Six protons in the 0h9/2 shell with a delta force: bounds on the lowest I = 6 level

Six protons occupy one j = 9/2 orbit, a finite basis of 10 states, as in the simplest model of ²¹⁴Ra on a ²⁰⁸Pb core. In MeV,
H = −2 n₀ − 0.48 n₂ − 0.25 n₄ − 0.15 n₆ − 0.08 n₈,
where n_J counts the pairs of angular momentum J = 0, 2, …, 8. The pair energies are those of an attractive contact force, scaled and rounded. Bound E, the lowest of the three levels with total spin I = 6.

Bounds are rounded outwards (lower ones down, upper ones up), and the certificate's collected terms down. Gaps and percentages come from the printed numbers.

⟨H⟩ depends only on the mean n_J ≥ 0, so minimizing it under any conditions that every state obeys bounds E from below. There are 6·5/2 = 15 pairs, so E ≥ 15·(−2) = −30. Written as a sum over pairs, I² fixes X = 6 n₂ + 20 n₄ + 42 n₆ + 72 n₈ at I(I + 1) + 6·4·j(j + 1) = 42 + 594 = 636. These sum rules give −13.040, at n₀ = 37/6 and n₈ = 53/6.

The square of the rank-k multipole operator (k = 2, …, 9) can't be negative. Recoupled into pairs, it is G_k = 6 + 2 Σ R_k(J) n_J ≥ 0, with R_k(J) = −10{9/2 9/2 J; 9/2 9/2 k} (a 6j symbol). The four holes form pairs too. In a channel of w = 2J + 1 states, reordering the operators counts h_J = n_J + w(1 − 2·6/10) ≥ 0 of them, so n₀ ≥ 1/5, n₂ ≥ 1, n₄ ≥ 9/5, n₆ ≥ 13/5 and n₈ ≥ 17/5. With v particles unpaired (the seniority), the quasi-spin Casimir gives n₀ = (6 − v)(6 − v)/20. The levels divide into 1 with v = 2 and 2 with v = 4, so n₀ ≤ 4/5.

Of these 14 inequalities the minimum violates eight. Each step imposes the violated one that raises the bound most. Only the closest runners-up are named, and bounds come from the unrounded minima.
1. Imposing n₀ ≤ 4/5 gives E ≥ −5.078, at n₀ = 4/5, n₂ = 322/55 and n₈ = 459/55. In its place, G₃ (which was −15) would give −6.887, G₅ (which was −11) would give −7.190 and G₉ (which was −6.3) would give −7.348.
2. G₃ = 6 − (858 n₀ + 299 n₂ − 347 n₄ − 160 n₆ + 420 n₈)/429 is −7.85 there. Imposing G₃ ≥ 0 gives E ≥ −4.361, at n₀ = 4/5, n₂ ≈ 2.94, n₆ ≈ 6.42 and n₈ ≈ 4.85. In its place, G₉ (which was −2.0) would give −4.610, n₆ ≥ 13/5 would give −4.788 and n₄ ≥ 9/5 would give −4.817.
3. Imposing n₄ ≥ 9/5 gives E ≥ −4.357, at n₀ = 4/5, n₂ ≈ 2.57, n₄ = 9/5, n₆ ≈ 4.11 and n₈ ≈ 5.72. In its place, G₆ (which was −1.6) would give −4.359.
Now all 14 hold. For a certificate, subtract the conditions with rounded multipliers, collect terms, and give all 15 pairs the lowest coefficient:
H ≥ H − 1.362 (4/5 − n₀) − 0.09137 G₃ − 0.002095 h₄ − 0.006451 (X − 636)
≥ 2.46878 − 0.45526 n₀ − 0.45503 n₂ − 0.45503 n₄ − 0.45502 n₆ − 0.45502 n₈
≥ 2.46878 − 15·0.45526 ≥ −4.361. The unrounded certificate, which isn't printed, proves the stronger −4.357.
Leaving out one group at a time, the linear program falls to −5.393 without seniority, to −4.526 without the odd-rank G_k and to −4.359 without the hole pairs, and can spare the even-rank G_k.

Trial states in this sector bound E from above. One of greatest G₂, with n_J ≈ 0.20, 2.73, 2.72, 3.60, 5.75, gives E ≤ −3.389. The best I = 6 vector in 9 determinants (5 ms), with n_J ≈ 0.80, 1.34, 3.46, 3.93, 5.47, gives E ≤ −4.136. (The state of seniority 2 does as well, to three decimals.) The best vector's excess of 0.225 MeV over −4.361 comes from the certificate's terms (multiplier times value in the unrounded state), led by 0.09137·2.37 for G₃ (96%).

For O of the form a†a†a† (T1) or a†a†a (T2), the three-body terms of O†O + OO† ≥ 0 cancel, which leaves 22 matrix conditions on the n_J, of size ≤ 5. Step 3 violates six, above all T2 at rank 3/2. That one implies −111 n₀ − 77 n₂ + 237 n₄ + 55 n₆ − 90 n₈ ≥ 0, where step 3 has −149, and this cut alone gives −4.355. With all 22, a minimum (uncertified) has n_J ≈ 0.80, 2.16, 2.56, 3.69, 5.79.
conditions | E ≥ | gap | time
sum rules | −13.040 | 464% | <1 ms
linear program | −4.357 | 12% | <1 ms
+ T1 | −4.356 | 11% | 20 ms
+ T2 | −4.293 | 8.2% | 30 ms
Gaps to the upper bound are shares of the 1.92 MeV spread of the pair energies. So −4.293 ≤ E ≤ −4.136 MeV, with the lower bound from the T2 row, whose own certificate isn't printed.

Nearby spins have these numbers of levels, two lower bounds and upper bound.
I | levels | linear program | + T1, T2 | E ≤
2 | 2 | −4.59 | −4.52 | −4.46
3 | 1 | −3.74 | −3.62 | −3.19
4 | 3 | −4.50 | −4.44 | −4.23
5 | 1 | −3.62 | −3.52 | −3.27
6 | 3 | −4.36 | −4.30 | −4.13
7 | 1 | −3.45 | −3.35 | −3.23
8 | 2 | −4.17 | −4.10 | −4.06
9 | 1 | −3.23 | −3.13 | −2.91
A further trial vector, of unrestricted spin, puts the ground state at or below −5.98. Run on all 11 possible spins, listed or not, the linear program proves that it has I = 0, the least bound among the rest being −4.59 at I = 2.